Entropy of the four-colouring problem on the trilayer square lattice

The infinite trilayer square lattice has sites A, B and C in each cell (x,y). The bonds are A–A(1,0), A–A(0,1), A–B, B–B(1,0), B–B(0,1), B–C, C–C(1,0), C–C(0,1) and their translates, where a bare letter means cell 0. Each site has one of the colours a, b, c, d, and δᵢⱼ is 1 for equal colours and 0 otherwise. The Boltzmann weight has a factor (1 − δᵢⱼ) for each bond. Z sums these weights on a box of N sites with free boundaries. Bound p = lim (ln Z)/N, the entropy per site.

Bounds are rounded outwards (lower ones down, upper ones up), and the gaps between them come from the printed numbers.

Label sublattices by x + y mod 2, and give the states a, b, c, d independent probabilities (1/2, 1/2, 0, 0) on A₀, B₁ and C₀; (0, 0, 1/2, 1/2) on A₁, B₀ and C₁, which breaks no exclusion. No state has an entropy above p, so p ≥ 0.6931.

Order the sites by y, then x, then letter, and write the weight as a product of one factor W per site, which depends on that site and on a few earlier ones, its shield. Summing over the last site turns its W into a number R(shield), and so on backwards, so each site multiplies Z by between min R and max R. Moving a positive factor from some sites in one W to their translates in another leaves p unchanged, and can make R more even. Each site is numbered 0, and its shield 1, 2, … is the first k of its list, but always includes those before the semicolon, with which it interacts.
A: A(−1,0), A(0,−1); B(−1,0), B(0,−1), A(1,−1), B(1,−1), C(−1,0), A(2,−1), C(0,−1)
B: A, B(−1,0), B(0,−1); C(−1,0), B(1,−1), C(0,−1), C(1,−1), B(2,−1), A(1,−1)
C: B, C(−1,0), C(0,−1); C(1,−1), B(1,−1), C(2,−1), A, B(−1,0), B(2,−1)
Shield states are listed up to permuting the colours. States that break an exclusion within the shield cannot occur, and are left out.

With nothing moved, only the sites that interact with site 0 matter.
A: W = (1 − δ₀₁)(1 − δ₀₂), so R(aa) = 3, R(ab) = 2.
B: W = (1 − δ₀₁)(1 − δ₀₂)(1 − δ₀₃), so R(aaa) = 3, R(aab) = R(aba) = R(abb) = 2, R(abc) = 1.
C: W = (1 − δ₀₁)(1 − δ₀₂)(1 − δ₀₃), so R(aaa) = 3, R(aab) = R(aba) = R(abb) = 2, R(abc) = 1.
Hence 2 × 1 × 1 ≤ e^(3p) ≤ 3 × 3 × 3, and 0.231 ≤ p ≤ 1.099.

At k = 3, move factors from 1,2 of B to 0,3 of A.
A: With the exclusion already obeyed on 1–3, W = (1 − δ₀₁)(1 − δ₀₂) · (3/2)^δ₀₃, so R(aab) = 3/2 + 2 = 7/2, R(abb) = 2, R(abc) = 3/2 + 1 = 5/2.
B: W = (1 − δ₀₁)(1 − δ₀₂)(1 − δ₀₃) · (2/3)^δ₁₂, so R(aaa) = R(aba) = R(abb) = 3×2/3 = 2, R(aab) = 2×2/3 = 4/3, R(abc) = 1.
C: W = (1 − δ₀₁)(1 − δ₀₂)(1 − δ₀₃), so R(aaa) = 3, R(aab) = R(aba) = R(abb) = 2, R(abc) = 1.
Hence 2 × 1 × 1 ≤ e^(3p) ≤ 7/2 × 2 × 3, and 0.231 ≤ p ≤ 1.015.

Next, arbitrary moved factors are optimized for each side separately, the lower one by a local search. The upper bound is then the Markov entropy decomposition, which replaces the entropy per site by that of a site given its shield. Gaps are relative to Δ ≈ 0.744, the midpoint of the best bounds.
k | shield states | p ≥ | p ≤ | gap/Δ | time
2 | 12 | 0.231 | 1.099 | 117% | 0.1 s
3 | 13 | 0.231 | 1.015 | 105% | 0.1 s
4 | 27 | 0.231 | 0.941 | 95% | 0.1 s
5 | 71 | 0.348 | 0.849 | 67% | 0.1 s
6 | 191 | 0.463 | 0.819 | 48% | 0.2 s
7 | 515 | 0.488 | 0.812 | 44% | 0.5 s
8 | 1,372 | 0.521 | 0.811 | 39% | 0.9 s
9 | 3,784 | 0.569 | 0.795 | 30% | 5 s

No lower bound in the table beats the product state's, so the result is 0.6931 ≤ p ≤ 0.795. The Bethe approximation, 0.7266, is not excluded by the bounds. At k = 7, the upper bound is 1.099 with nothing moved, no better with one-site factors, 0.821 with pairs, 0.819 with triples and 0.812 with four-site factors, as with all factors.